Density-matrix bounds for H₂SiBH as the orbital space grows

The model geometry is planar C2v, with these bond lengths in Å: B–Si 1.83; B–H1 1.19; Si–H2, Si–H3 1.48. Angles: Si–B–H1 180°, H2–Si–B 121°. H(M) is the Coulomb Hamiltonian of 10 electrons in the 5 highest filled orbitals of restricted Hartree–Fock/cc-pVDZ and the first M − 5 of their MP2 natural virtual orbitals, with 6 inner orbitals (4 a₁, 1 b₁, 1 b₂) kept full. This finite model is defined by its integrals in double precision, and its lower bounds say nothing about the continuum.

Orbitals (C2v labels; main atomic weights; outer means beyond the valence shells):
1 (a₁): σ(B–Si, Si–H); Si 3s 43%, B 2s 26%, H2/H3 1s 19%
2 (a₁): σ(B–H1); H1 1s 32%, B 2s 22%, B 2p 17%
3 (b₂): σ(Si–H); H2/H3 1s 56%, Si 3p 42%
4 (a₁): σ(B–Si, B–H1); B 2p 35%, Si 3p 32%, H 1s 28%
5 (b₁): π(B–Si); Si 3p 52%, B 2p 47%
6 (b₁): π*(B–Si); B 2p 51%, Si 3p 47%
7 (a₁): σ*(B–Si, Si–H); Si 3s 43%, B 2s 19%, H2/H3 1s 16%, non-valence 10%
8 (b₂): σ*(Si–H); B 2p 42%, Si 3p 24%, non-valence 13%
9 (a₁): σ*(B–Si, B–H1); Si 3p 33%, B 2s 24%, H2/H3 1s 17%, non-valence 12%
10 (a₁): σ*(B–Si, B–H1); H1 1s 28%, B 2p 20%, Si 3p 17%, non-valence 21%
11 (b₁): outer

E(M) is its lowest singlet eigenvalue, in millihartree (mEh) from the Hartree–Fock determinant Φ, at −315.2404 hartree. How tight are the lower bounds at M = 6, 7, 8, 9, 10 and 11, and does a bound for one space hold in the next?

Energy bounds are rounded outwards (lower ones down, upper ones up), and the tabulated MP2, CCSD and CCSD(T) energies towards E. The gaps and percentages that follow come from the printed numbers, and are rounded up where marked ≤.

⟨H⟩ is linear in the one- and two-electron density matrices (the moments), so its minimum under conditions that every state obeys is a lower bound, here certified in interval arithmetic. The minimizing moments are called the optimum. With annihilators a, occupations n = a†a and their total N, ⟨B†B⟩ ≥ 0 for any linear combination B of monomials aa (D), a†a† (Q) or a†a (G). For aaa (T1) or a†aa (T2), the three-electron terms cancel in ⟨B†B + BB†⟩ ≥ 0. The moments are spin-invariant, and obey the sum rules ⟨X(N − 10)⟩ = ⟨XS_z⟩ = 0 for X = 1 or a†a.

The MP2 occupations of orbitals 6 to 11 are 0.041, 0.023, 0.018, 0.014, 0.012, 0.0098. Full CI gives the trial states Ψ, which are numerically exact.
M | determinants | totally symmetric singlet functions | distinct moments | E ≤
6 | C(6,5)² = 36 | 10 | 135 | −19.4539
7 | C(7,5)² = 441 | 70 | 245 | −38.6176
8 | C(8,5)² = 3,136 | 328 | 352 | −50.799
9 | C(9,5)² = 15,876 | 1,436 | 570 | −62.258
10 | C(10,5)² = 63,504 | 5,180 | 890 | −79.211
11 | C(11,5)² = 213,444 | 15,800 | 1,225 | −89.920

Lower bounds, each with its gap over the correlation energy −E(M) and its seconds:
M | DQ | DQG | DQG+T1 | DQG+T1+T2
6 | −19.4540 (≤ 0.00052%, 0.02) | −19.4540 (≤ 0.00052%, 0.04) | −19.4540 (≤ 0.00052%, 0.06) | −19.4540 (≤ 0.00052%, 0.2)
7 | −96.4 (150%, 0.04) | −40.354 (4.5%, 0.07) | −39.753 (2.9%, 0.1) | −38.6455 (0.072%, 0.7)
8 | −185.3 (265%, 0.05) | −60.90 (20%, 0.09) | −55.32 (8.9%, 0.2) | −51.029 (0.45%, 1.4)
9 | −310 (398%, 0.1) | −83.4 (34%, 0.2) | −70.47 (13%, 0.5) | −62.722 (0.75%, 4.3)
10 | −1261 (1492%, 0.4) | −112.2 (42%, 0.6) | −90.59 (14%, 1.3) | −79.967 (0.95%, 9.9)
11 | −1284 (1328%, 0.7) | −127.3 (42%, 1) | −104.55 (16%, 2.4) | −90.883 (1.1%, 24)
At M = 6 there are only two holes, for which Q is exact.

At M = 7 (moments are uncertified), the DQG optimum violates T1, for example on orbitals 1 [σ(B–Si, Si–H)], 2 [σ(B–H1)], 5 [π(B–Si)], 6 [π*(B–Si)] and 7 [σ*(B–Si, Si–H)]. Take B₁ = a₇↓a₇↑a₆↑, B₂ = a₆↑a₂↓a₂↑, B₃ = a₆↑a₁↓a₁↑ and B₄ = a₆↑a₅↓a₅↑ (braces are anticommutators).
rounded mean of | Ψ | DQG
{B₁†, B₁} = n₆↑n₇↑n₇↓ + (1−n₆↑)(1−n₇↑)(1−n₇↓) = 1 − n₆↑ − n₇↑ − n₇↓ + n₆↑n₇↑ + n₆↑n₇↓ + n₇↑n₇↓ | 0.94891 | 0.94912
{B₂†, B₂} = n₂↑n₂↓n₆↑ + (1−n₂↑)(1−n₂↓)(1−n₆↑) | 0.03883 | 0.04117
{B₃†, B₃} = n₁↑n₁↓n₆↑ + (1−n₁↑)(1−n₁↓)(1−n₆↑) | 0.03688 | 0.03924
{B₄†, B₄} = n₅↑n₅↓n₆↑ + (1−n₅↑)(1−n₅↓)(1−n₆↑) | 0.00265 | 0.00244
{B₁†, B₂} = [n₆↑ + (1−n₆↑)]a†₇↑a†₇↓a₂↓a₂↑ = a†₇↑a†₇↓a₂↓a₂↑ | −0.00963 | −0.01331
{B₁†, B₃} = [n₆↑ + (1−n₆↑)]a†₇↑a†₇↓a₁↓a₁↑ = a†₇↑a†₇↓a₁↓a₁↑ | −0.02589 | −0.03122
{B₁†, B₄} = [n₆↑ + (1−n₆↑)]a†₇↑a†₇↓a₅↓a₅↑ = a†₇↑a†₇↓a₅↓a₅↑ | −0.04042 | −0.04007
{B₂†, B₃} = [n₆↑ + (1−n₆↑)]a†₂↑a†₂↓a₁↓a₁↑ = a†₂↑a†₂↓a₁↓a₁↑ | 0.00063 | 0.00088
{B₂†, B₄} = [n₆↑ + (1−n₆↑)]a†₂↑a†₂↓a₅↓a₅↑ = a†₂↑a†₂↓a₅↓a₅↑ | 0.00418 | 0.00512
{B₃†, B₄} = [n₆↑ + (1−n₆↑)]a†₁↑a†₁↓a₅↓a₅↑ = a†₁↑a†₁↓a₅↓a₅↑ | 0.00412 | 0.00466
For B = B₁ − 3B₂ − 2B₃ + 25B₄, the last column gives ⟨B†B + BB†⟩ = 0.94912 + 9×0.04117 + 4×0.03924 + 625×0.00244 + 6×0.01331 + 4×0.03122 − 50×0.04007 + 12×0.00088 − 150×0.00512 − 100×0.00466 = −0.02059, against 0.21105 in Ψ. Alone, this 4×4 block gains next to nothing.

At M = 7, the DQG optimum violates T2, for example on orbitals 4 [σ(B–Si, B–H1)], 5 [π(B–Si)], 6 [π*(B–Si)] and 7 [σ*(B–Si, Si–H)]. Take B₁ = a†₅↓a₆↑a₄↑, B₂ = a†₄↓a₆↑a₅↑ and B₃ = a†₆↓a₇↑a₆↑.
rounded mean of | Ψ | DQG
{B₁†, B₁} = n₄↑(1−n₅↓)n₆↑ + (1−n₄↑)n₅↓(1−n₆↑) = n₅↓ − n₄↑n₅↓ + n₄↑n₆↑ − n₅↓n₆↑ | 0.03475 | 0.03687
{B₂†, B₂} = (1−n₄↓)n₅↑n₆↑ + n₄↓(1−n₅↑)(1−n₆↑) | 0.00298 | 0.00292
{B₃†, B₃} = n₆↑(1−n₆↓)n₇↑ + (1−n₆↑)n₆↓(1−n₇↑) | 0.00320 | 0.00278
{B₁†, B₂} = −[n₆↑ + (1−n₆↑)]a†₄↑a†₄↓a₅↓a₅↑ = −a†₄↑a†₄↓a₅↓a₅↑ | −0.00285 | −0.00319
{B₁†, B₃} = −[n₆↑ + (1−n₆↑)]a†₄↑a†₆↓a₇↑a₅↓ = −a†₄↑a†₆↓a₇↑a₅↓ | 0.00839 | 0.00913
{B₂†, B₃} = −[n₆↑ + (1−n₆↑)]a†₅↑a†₆↓a₇↑a₄↓ = −a†₅↑a†₆↓a₇↑a₄↓ | −0.00188 | −0.00240
For B = B₁ − 2B₂ − 4B₃, the last column gives ⟨B†B + BB†⟩ = 0.03687 + 4×0.00292 + 16×0.00278 + 4×0.00319 − 8×0.00913 − 16×0.00240 = −0.00565, against 0.01207 in Ψ. Alone, this 3×3 block gives E ≥ −40.341, closing 0.7% of the gap.

At M = 8, the DQG optimum violates T1, for example on orbitals 1 [σ(B–Si, Si–H)], 4 [σ(B–Si, B–H1)], 7 [σ*(B–Si, Si–H)] and 8 [σ*(Si–H)]. Take B₁ = a₈↓a₈↑a₇↑, B₂ = a₇↑a₄↓a₄↑ and B₃ = a₇↑a₄↑a₁↓.
rounded mean of | Ψ | DQG
{B₁†, B₁} = n₇↑n₈↑n₈↓ + (1−n₇↑)(1−n₈↑)(1−n₈↓) = 1 − n₇↑ − n₈↑ − n₈↓ + n₇↑n₈↑ + n₇↑n₈↓ + n₈↑n₈↓ | 0.9754 | 0.9850
{B₂†, B₂} = n₄↑n₄↓n₇↑ + (1−n₄↑)(1−n₄↓)(1−n₇↑) | 0.0095 | 0.0057
{B₃†, B₃} = n₁↓n₄↑n₇↑ + (1−n₁↓)(1−n₄↑)(1−n₇↑) | 0.0061 | 0.0027
{B₁†, B₂} = [n₇↑ + (1−n₇↑)]a†₈↑a†₈↓a₄↓a₄↑ = a†₈↑a†₈↓a₄↓a₄↑ | −0.0528 | −0.0667
{B₁†, B₃} = [n₇↑ + (1−n₇↑)]a†₈↑a†₈↓a₄↑a₁↓ = a†₈↑a†₈↓a₄↑a₁↓ | 0.0285 | 0.0448
{B₂†, B₃} = −[n₄↑n₇↑ − (1−n₄↑)(1−n₇↑)]a†₄↓a₁↓ = (1 − n₄↑ − n₇↑)a†₄↓a₁↓ | −0.0011 | 0.0005
For B = B₁ + 7B₂ − 7B₃, the last column gives ⟨B†B + BB†⟩ = 0.9850 + 49×0.0057 + 49×0.0027 − 14×0.0667 − 14×0.0448 − 98×0.0005 = −0.2134, against 0.7094 in Ψ. Alone, this 3×3 block gives E ≥ −60.77, closing 1.3% of the gap.

At M = 8, the DQG optimum violates T2, for example on orbitals 4 [σ(B–Si, B–H1)], 6 [π*(B–Si)] and 7 [σ*(B–Si, Si–H)]. Take B₁ = a†₇↓a₆↑a₄↑ and B₂ = a†₆↓a₇↑a₄↑.
rounded mean of | Ψ | DQG
{B₁†, B₁} = n₄↑n₆↑(1−n₇↓) + (1−n₄↑)(1−n₆↑)n₇↓ = n₇↓ + n₄↑n₆↑ − n₄↑n₇↓ − n₆↑n₇↓ | 0.0342 | 0.0381
{B₂†, B₂} = n₄↑(1−n₆↓)n₇↑ + (1−n₄↑)n₆↓(1−n₇↑) | 0.0046 | −0.0002
{B₁†, B₂} = −[n₄↑ + (1−n₄↑)]a†₆↑a†₆↓a₇↓a₇↑ = −a†₆↑a†₆↓a₇↓a₇↑ | −0.0082 | −0.0090
The last column's −0.0002 for B₂ is already impossible, and the cross term makes it worse. For B = B₁ + 3B₂, ⟨B†B + BB†⟩ = 0.0381 − 9×0.0002 − 6×0.0090 = −0.0177, against 0.0264 in Ψ. Alone, this 2×2 block gives E ≥ −60.81, closing 0.9% of the gap.

The best bounds enclose the fall in E at each step. The last two columns name the first trial state that lies below the smaller space's lower bound.
step | at least | at most | undercuts DQG | undercuts DQ
6 → 7 | −19.4540 − (−38.6176) = 19.1636 | −19.4539 − (−38.6455) = 19.1916 | M = 7 | M = 7
7 → 8 | −38.6455 − (−50.799) = 12.1535 | −38.6176 − (−51.029) = 12.4114 | M = 8 | none here
8 → 9 | −51.029 − (−62.258) = 11.229 | −50.799 − (−62.722) = 11.923 | M = 9 | none here
9 → 10 | −62.722 − (−79.211) = 16.489 | −62.258 − (−79.967) = 17.709 | M = 11 | none here
10 → 11 | −79.967 − (−89.920) = 9.953 | −79.211 − (−90.883) = 11.672 | none here | none here
So a bound does not carry over: the best one for M = 6, 7, 8, 9 or 10 is provably false in the next space.

Floating-point approximations, and the side of E(M) on which the bounds put them:
M | MP2 | CCSD | CCSD(T)
6 | −10.7 above | −19.4540 undecided | −19.4540 undecided
7 | −26.7 above | −38.41 above | −38.528 above
8 | −35.7 above | −50.29 above | −50.645 above
9 | −44.3 above | −61.47 above | −62.03 above
10 | −56.6 above | −77.99 above | −78.84 above
11 | −66.3 above | −88.27 above | −89.44 above
With all 36 virtual orbitals, MP2 gives −172.4.